Klein–Gordon levels of a spinless particle in the soft-core Coulomb potential, from both sides

In the continuum in three dimensions (ħ = c = 1, unit mass), (E − V)²ψ = (1 − ∇²)ψ with V = −0.8/√(r² + 25). Bound the lowest positive E for ℓ = 0, ℓ = 1 and ℓ = 2. Errors are relative to the binding energy 1 − E.

Bounds are rounded outwards (lower ones down, upper ones up). Errors come from the printed numbers.

In each sector, and for any φ(r), completing a square gives 1 − ∇² ≥ M = 1 + φ′ + (2ℓ + 2)φ/r − φ². A solution needs (E − V)² ≥ M somewhere, and V ≤ 0, so E ≥ inf L with L = V + √M. From above, a trial energy E < 1 is at or above the level once ⟨(E − V)²⟩ ≥ 1 + ⟨p²⟩ in some state, so any reduced radial function u gives E ≤ ⟨V⟩ + √(1 + ⟨p²⟩ − ⟨V²⟩ + ⟨V⟩²). From a simple start, and with coefficients from convex optimization, each step adds the term that does best and can be rounded and proved in interval arithmetic, with near ties going to the shorter formula. A few of the others, picked by rank, are compared with it, using unrounded and uncertified optima. The tables give L at a few radii, the lower bound's error, and the time to round and prove it. Errors are measured from the middle of a validated node count's interval.

Take ℓ = 0.
1. With φ = 0.2, M = 0.4/r + 0.96 and L ≥ 0.9046, tightest at r ≈ 4.0.
2. Adding e^(−0.2r) removes 96% of the error. That gain would be 93% as large with r/(100 + r²) and 48% with r e^(−r). With φ = 0.3424 − 0.342e^(−0.2r), M = 0.6848/r + 0.88276224 − 0.684e^(−0.2r)/r + 0.3026016e^(−0.2r) − 0.116964e^(−0.4r) and L ≥ 0.91877, tightest at r ≈ 4.6 and 11.
3. Adding r/(4 + r²) removes 45% of the error. That gain would be 87% as large with r/(0.2 + r) and 52% with r/√(4 + r²). With φ = 0.345 − 0.345e^(−0.2r) − 0.032r/(4 + r²), M = 0.69/r + 0.880975 − 0.69e^(−0.2r)/r + 0.30705e^(−0.2r) − 0.119025e^(−0.4r) − 0.096/(4 + r²) + 0.02208r/(4 + r²) − 0.02208r e^(−0.2r)/(4 + r²) + 0.062976r²/(4 + r²)² and L ≥ 0.91903, tightest at r ≈ 3.3 and 12.
4. Adding r/√(25 + r²) removes 76% of the error. That gain would be 96% as large with r/(400 + r²) and 80% with r/(10 + r). With φ = 0.29 − 0.288e^(−0.2r) − 0.0472r/(4 + r²) + 0.0523r/√(25 + r²), φ′ + 2φ/r = 0.58/r + 0.0576(r − 10)e^(−0.2r)/r − 0.0472(12 + r²)/(4 + r²)² + 0.0523(75 + 2r²)/(25 + r²)^(3/2) and L ≥ 0.919276, tightest at r ≈ 1.2, 4.4 and 9.0.
A node count gives 0.91935170 < E < 0.91935171.
step | L(1) | L(3.1) | L(5.6) | L(8.9) | L(10) | error | time
1 | 1.0093 | 0.9076 | 0.9090 | 0.9241 | 0.9284 | 18% | 20 ms
2 | 0.92796 | 0.91943 | 0.91885 | 0.91885 | 0.91880 | 0.72% | 0.1 s
3 | 0.92096 | 0.91905 | 0.91946 | 0.91931 | 0.91916 | 0.40% | 0.1 s
4 | 0.919385 | 0.919362 | 0.919305 | 0.919284 | 0.919304 | 0.094% | 0.2 s
u = r e^(−0.23r) has ⟨p²⟩ = 0.0529, ⟨V⟩ ≈ −0.10392 and ⟨V²⟩ ≈ 0.01168, so the root is about 1.02568 and E ≤ 0.9218 (3.0%). u = r e^(−0.338√(r² + 36)) has ⟨p²⟩ ≈ 0.05242997, ⟨V⟩ ≈ −0.10619517 and ⟨V²⟩ ≈ 0.01194474, so the root is about 1.02555480 and E ≤ 0.9193597 (0.0099%). The Schrödinger level, near 0.920000 with its rest mass, is too high by about 0.80%.

Take ℓ = 1. As V ≥ −0.8/r, N = ½ + √(2.25 − 0.64) ≈ 1.76886 gives E ≥ N/√(N² + 0.64) ≥ 0.9111 (81%).
1. With φ = 0.25, M = 1/r + 0.9375 and L ≥ 0.9459, tightest at r ≈ 7.9.
2. Adding e^(−0.2r) removes 96% of the error. That gain would be 90% as large with r/(4 + r²). With φ = 0.2794 − 0.265e^(−0.2r), M = 1.1176/r + 0.92193564 − 1.06e^(−0.2r)/r + 0.201082e^(−0.2r) − 0.070225e^(−0.4r) and L ≥ 0.95072, tightest at r ≈ 5.6 and 13.
3. Adding r/(4 + r²) removes 59% of the error. That gain would be 64% as large with r e^(−r). With φ = 0.309 − 0.085e^(−0.2r) − 0.564r/(4 + r²), M = 1.236/r + 0.904519 − 0.34e^(−0.2r)/r + 0.06953e^(−0.2r) − 0.007225e^(−0.4r) − 2.82/(4 + r²) + 0.348552r/(4 + r²) − 0.09588r e^(−0.2r)/(4 + r²) + 0.809904r²/(4 + r²)² and L ≥ 0.950849, tightest at r ≈ 6.2 and 17.
A node count gives 0.9509370 < E < 0.9509371.
step | L(3) | L(6.1) | L(9.6) | L(14) | L(20) | error | time
1 | 0.9901 | 0.9481 | 0.9467 | 0.9506 | 0.9549 | 10% | 20 ms
2 | 0.95356 | 0.95076 | 0.95085 | 0.95074 | 0.95140 | 0.44% | 70 ms
3 | 0.951288 | 0.950856 | 0.950910 | 0.950869 | 0.950867 | 0.18% | 0.1 s
u = r² e^(−0.23r) has ⟨p²⟩ = 0.0529, ⟨V⟩ ≈ −0.074189 and ⟨V²⟩ ≈ 0.006136, so the root is about 1.025801 and E ≤ 0.95162 (1.4%). u = r² e^(−0.311√(r² + 64)) has ⟨p²⟩ ≈ 0.0554452, ⟨V⟩ ≈ −0.0761449 and ⟨V²⟩ ≈ 0.0062929, so the root is about 1.0271078 and E ≤ 0.950963 (0.053%).

Take ℓ = 2. As V ≥ −0.8/r, N = ½ + √(6.25 − 0.64) ≈ 2.86854 gives E ≥ N/√(N² + 0.64) ≥ 0.9632 (23%).
1. With φ = 0.22, M = 1.32/r + 0.9516 and L ≥ 0.9687, tightest at r ≈ 13.
2. Adding e^(−0.2r) removes 91% of the error. That gain would be about as large with r/√(100 + r²). With φ = 0.226 − 0.2e^(−0.2r), M = 1.356/r + 0.948924 − 1.2e^(−0.2r)/r + 0.1304e^(−0.2r) − 0.04e^(−0.4r) and L ≥ 0.97005, tightest at r ≈ 6.7 and 16.
3. Adding r/(4 + r²) removes 71% of the error. That gain would be 83% as large with r e^(−0.1r). With φ = 0.2425 − 0.09e^(−0.2r) − 0.3207r/(4 + r²), M = 1.455/r + 0.94119375 − 0.54e^(−0.2r)/r + 0.06165e^(−0.2r) − 0.0081e^(−0.4r) − 2.2449/(4 + r²) + 0.1555395r/(4 + r²) − 0.057726r e^(−0.2r)/(4 + r²) + 0.53855151r²/(4 + r²)² and L ≥ 0.970147, tightest at r ≈ 8.5 and 19.
A node count gives 0.970186375 < E < 0.970186376.
step | L(6) | L(10) | L(15) | L(22) | L(30) | error | time
1 | 0.9800 | 0.9694 | 0.9690 | 0.9703 | 0.9715 | 5.0% | 20 ms
2 | 0.97011 | 0.97017 | 0.97006 | 0.97027 | 0.97087 | 0.46% | 70 ms
3 | 0.970481 | 0.970165 | 0.970167 | 0.970154 | 0.970224 | 0.13% | 0.2 s
u = r³ e^(−0.21r) has ⟨p²⟩ = 0.0441, ⟨V⟩ ≈ −0.051333 and ⟨V²⟩ ≈ 0.002964, so the root is about 1.021651 and E ≤ 0.97032 (0.45%). u = r^3.51 e^(−0.25r) has ⟨p²⟩ ≈ 0.045876281, ⟨V⟩ ≈ −0.052351162 and ⟨V²⟩ ≈ 0.003033023, so the root is about 1.022537971 and E ≤ 0.97018681 (0.0015%).

Without the node counts, the best bounds above put the steps from one of these levels to the next between 0.03148 and 0.03169, and between 0.01918 and 0.01934.